Consistent marginals for the spin-½ XXZ J₁–J₂ chain with a field along z and a field along x

Each site n ∈ ℤ has a spin Sₙ of length ½ (ħ = 1), and

H = Σₙ [SˣₙSˣₙ₊₁ + SʸₙSʸₙ₊₁ + 0.5 SᶻₙSᶻₙ₊₁ − 0.75 (SˣₙSˣₙ₊₂ + SʸₙSʸₙ₊₂ + Sᶻₙ + Sˣₙ) − 0.375 SᶻₙSᶻₙ₊₂].

Bound the ground-state energy per site, e, by requiring a cluster's density matrix to look translation invariant.

Gaps and percentages come from the printed, rounded numbers, unless stated otherwise.

On S₁S₂S₃, sharing each term equally among its copies gives

K = (1/2) (Sˣ₁Sˣ₂ + Sʸ₁Sʸ₂ + Sˣ₂Sˣ₃ + Sʸ₂Sʸ₃) + (1/4) (Sᶻ₁Sᶻ₂ + Sᶻ₂Sᶻ₃) − (3/4) (Sˣ₁Sˣ₃ + Sʸ₁Sʸ₃) − (3/8) Sᶻ₁Sᶻ₃ − (1/4) (Sᶻ₁ + Sᶻ₂ + Sᶻ₃ + Sˣ₁ + Sˣ₂ + Sˣ₃),

whose translates add up to H. The lowest of the 8 levels of K is −0.7800. So e ≥ −0.7800 (bounds are verified and rounded outwards). Averaged over translations, the true state has the same reduced density matrix (marginal) on S₁S₂ and S₂S₃, and minimizing ⟨K⟩ under that condition raises the bound to −0.7385. To see what matters, each row below requires one more operator to have the same mean on all its copies in the cluster. Each was picked for its gain and simplicity, from up to 13 tried at that step.

operator | copies' means in the previous optimal density matrix | e ≥ | part of the full gain so far | lost if only this row is dropped (from unrounded values)
Sˣₙ | 0.28, −0.20, 0.28 | −0.7474 | 79% | 61%
Sᶻₙ | 0.21, 0.05, 0.21 | −0.7407 | 95% | 21%
SᶻₙSˣₙ₊₁ | 0.007, 0.045 | −0.7385 | 100% | 5%

The multipliers of these conditions add terms that cancel between translates. Rounded, they give the certificate

K′ = 0.5 (Sˣ₁Sˣ₂ + Sʸ₁Sʸ₂) + 0.5 (Sˣ₂Sˣ₃ + Sʸ₂Sʸ₃) + 0.25 Sᶻ₁Sᶻ₂ + 0.25 Sᶻ₂Sᶻ₃ − 0.75 (Sˣ₁Sˣ₃ + Sʸ₁Sʸ₃) − 0.375 Sᶻ₁Sᶻ₃ − 0.2 Sᶻ₁ − 0.35 Sᶻ₂ − 0.2 Sᶻ₃ − 0.2 Sˣ₁ − 0.35 Sˣ₂ − 0.2 Sˣ₃ − 0.1 Sᶻ₁Sˣ₂ + 0.1 Sᶻ₂Sˣ₃.

The lowest of the 8 levels of K′ is −0.73981. So e ≥ −0.7399. The last row's −0.7385 uses the multipliers before rounding, in a separate certificate.

On S₁…S₄, equal shares give −0.6932, and equal marginals on S₁S₂S₃ and S₂S₃S₄ give −0.6682.

operator | copies' means in the previous optimal density matrix | e ≥ | part of the full gain so far
SˣₙSˣₙ₊₁ + SʸₙSʸₙ₊₁ | −0.21, −0.33, −0.21 | −0.6708 | 90%
Sᶻₙ | 0.215, 0.171, 0.171, 0.215 | −0.6686 | 98%

Rounded, the multipliers of these conditions give

K″ = 0.46 (Sˣ₁Sˣ₂ + Sʸ₁Sʸ₂) + 0.08 (Sˣ₂Sˣ₃ + Sʸ₂Sʸ₃) + 0.46 (Sˣ₃Sˣ₄ + Sʸ₃Sʸ₄) + 0.16 Sᶻ₁Sᶻ₂ + 0.18 Sᶻ₂Sᶻ₃ + 0.16 Sᶻ₃Sᶻ₄ − 0.375 (Sˣ₁Sˣ₃ + Sʸ₁Sʸ₃) − 0.375 (Sˣ₂Sˣ₄ + Sʸ₂Sʸ₄) − 0.1875 Sᶻ₁Sᶻ₃ − 0.1875 Sᶻ₂Sᶻ₄ − 0.14 Sᶻ₁ − 0.235 Sᶻ₂ − 0.235 Sᶻ₃ − 0.14 Sᶻ₄ − 0.18 Sˣ₁ − 0.195 Sˣ₂ − 0.195 Sˣ₃ − 0.18 Sˣ₄.

The lowest of the 16 levels of K″ is −0.66861. So e ≥ −0.6687. The last row's −0.6686 uses the multipliers before rounding, and the full −0.6682 uses all the conditions, in separate certificates.

Matrix-product states of bond dimension χ give e ≤ −0.602 (χ = 2), −0.621 (χ = 4) and −0.623 (χ = 8 to 32). The best product state found has −0.5828, so the correlation energy is about 0.0402. The table's three lower bounds impose no condition, equal means for the terms of H, and equal marginals. The gap from the third to −0.623 is given relative to the correlation energy.

cluster | states | no condition | terms of H | marginals | gap | time
S₁S₂S₃ | 8 | −0.7800 | −0.7407 | −0.7385 | 287% | 0.02 s
S₁…S₄ | 16 | −0.6932 | −0.6682 | −0.6682 | 112% | 0.02 s
S₁…S₅ | 32 | −0.687 | −0.647 | −0.645 | 55% | 0.04 s
S₁…S₆ | 64 | −0.668 | −0.645 | −0.645 | 55% | 0.08 s
S₁…S₇ | 128 | −0.666 | −0.638 | −0.635 | 30% | 2 s

Hence −0.635 ≤ e ≤ −0.623. The lower bound comes from the marginals on S₁…S₇, by a separate certificate that is not printed. On S₁…S₇, operators outside H close 20% of the gap left at −0.638.

uncertified mean | optimum on 3 spins | on 7 | trial state
SˣₙSˣₙ₊₁ + SʸₙSʸₙ₊₁ | −0.325 | −0.227 | −0.225
SᶻₙSᶻₙ₊₁ | −0.091 | −0.031 | −0.031
SˣₙSˣₙ₊₂ + SʸₙSʸₙ₊₂ | 0.309 | 0.207 | 0.217
SᶻₙSᶻₙ₊₂ | −0.059 | 0.031 | 0.017
Sᶻₙ | 0.158 | 0.188 | 0.162
Sˣₙ | 0.052 | 0.113 | 0.125
SᶻₙSˣₙ₊₁ | 0.024 | 0.041 | 0.031

The optimum has entropy under 0.01 bits on S₁S₂S₃ but 0.92 on S₁S₂, a drop that no translation-invariant state can have. On S₁…S₇ the drop is 0.73 bits.

With coefficient g on O = Sˣₙ, equal marginals within S₁…S₆ and freshly optimized trial states with χ ≤ 16 give:

g | e ≥ | e ≤ | product state | gap | ⟨O⟩ at the optimum | in the trial state
−0.375 | −0.621 | −0.591 | −0.530 | 49% | 0.041 | 0.051
−0.75 | −0.645 | −0.623 | −0.5828 | 55% | 0.086 | 0.125
−1.125 | −0.6921 | −0.6881 | −0.6707 | 23% | 0.239 | 0.223
−1.5 | −0.8013 | −0.7968 | −0.7938 | 150% | 0.396 | 0.380
−2.25 | −1.1342 | −1.1329 | −1.1266 | 21% | 0.467 | 0.468